Delsarte–Yudin bounds for 34 particles on the sphere S⁴ with the dome-shaped repulsion max(0, 1 − (r/1.7)²)²

N = 34 classical particles lie on the unit sphere in ℝ⁵, and r is the chord between two. The energy E sums max(0, 1 − (r/1.7)²)² over all 561 pairs, and E₀ is its minimum. Particles may coincide.

Bounds are rounded outwards (lower ones down, upper ones up). Gaps and the slack on the trial come from the printed bounds.

Write max(0, 1 − (r/1.7)²)² as f(t), with t = x·y = 1 − r²/2. The zonal polynomials of S⁴ are P₁ = t, P₂ = (5t² − 1)/4, P₃ = (7t³ − 3t)/4, P₄ = (21t⁴ − 14t² + 1)/8, P₅ = (33t⁵ − 30t³ + 5t)/8, … By the addition theorem, each structure factor S_k = 1 + (1/17) Σ_pairs P_k(t) is a sum of squares. For h = Σ c_k P_k,
E = 578 c₀ − 17 h(1) + Σ_pairs (f − h) + 17 Σ_(k≥1) c_k S_k,
so E₀ ≥ 578 c₀ − 17 h(1) if h ≤ f and c₁, c₂, … ≥ 0. Numerically f = 0.186 + 0.446 P₁ + 0.345 P₂ + 0.0464 P₃ − 0.0379 P₄ + 0.0166 P₅ + 0.00410 P₆ + … The negative P₄ term rules out h = f.

Linear programs find h, and interval arithmetic proves h ≤ f. The dual optimum (uncertified) gives a particle w partners at each contact point t, and its first negative S_k shows the least degree worth trying next.
degree | t (w) with w ≥ 0.01 | f(t) | lower bound | next S_k ≤ −0.002 (k ≤ 20) | seconds
1 | −0.03 (33) | 0.082 | 46.2 | S₂ = −7.2 | 0.06
2 | −1 (5.2), 0.15 (27.8) | 0, 0.17 | 80.20 | S₃ = −7.1 | 0.08
3 | −1 (3.4), 0 (27.2), 1 (2.4) | 0, 0.095, 1 | 84.653 | – | 0.07

The best of 300 descents puts the particles on 10 sites, to within r = 0.02: 4 sites holding 4 and 6 sites holding 3. Pairs of sites lie at t = −0.995 (×5), −0.053 (×6), −0.024 (×8), −0.002 (×12), 0.028 (×8), 0.063 (×6). Its S_k start 0.0072, 0.031, 0.29, 10, 0.20, 4.6. Its verified energy gives 84.653 ≤ E₀ ≤ 85.175. Random positions average 104.11, so the correlation energy (the amount that the upper bound saves) is 18.94. Relative to the correlation energy, the gap is 206% at degree 1, 26% at 2 and 2.8% at 3.

A short certificate is exactly
h = 0.1758 + 0.458 P₁ + 0.324 P₂ + 0.042 P₃,
with h ≤ f proved on 11 subintervals. It has h(1) = 0.9998 against f(1) = 1, so E₀ ≥ 84.615. Its slack on the trial is 0.560. From unrounded values, the S_k supply 77.1% of that, including S₁ (10.0%), S₂ (30.3%) and S₃ (36.8%). The table shares out the rest, assigning the trial's pairs to the nearest local minimum of f − h.
t | P₁, P₂, P₃ | f | h | pairs | share of slack
−1 | −1, 1, −1 | 0 | −0.0002 | 57 | 10.3%
0.002 | 0.002, −0.25, −0.001 | 0.0957 | 0.0957 | 462 | 11.1%
1 | 1, 1, 1 | 1.0000 | 0.9998 | 42 | 1.5%

The same h gives E₀ ≥ 0.0879N² − 0.4999N for every N.
N | lower | trial's sites × occupancy | upper
32 | 74.012 | 2×4 + 8×3 | 74.480
33 | 79.226 | 3×4 + 7×3 | 79.783
34 | 84.615 | 4×4 + 6×3 | 85.175
35 | 90.181 | 5×4 + 5×3 | 90.658
36 | 95.922 | 6×4 + 4×3 | 96.466

Must particles come close? If all pairs have r ≥ r₀, h ≤ f is only needed there, and degree 20 gives E ≥ 84.846 for r₀ = 0.2, E ≥ 85.091 for r₀ = 0.3 and E ≥ 85.449 for r₀ = 0.4. The last exceeds the upper bound, so every ground state has a pair with r < 0.4.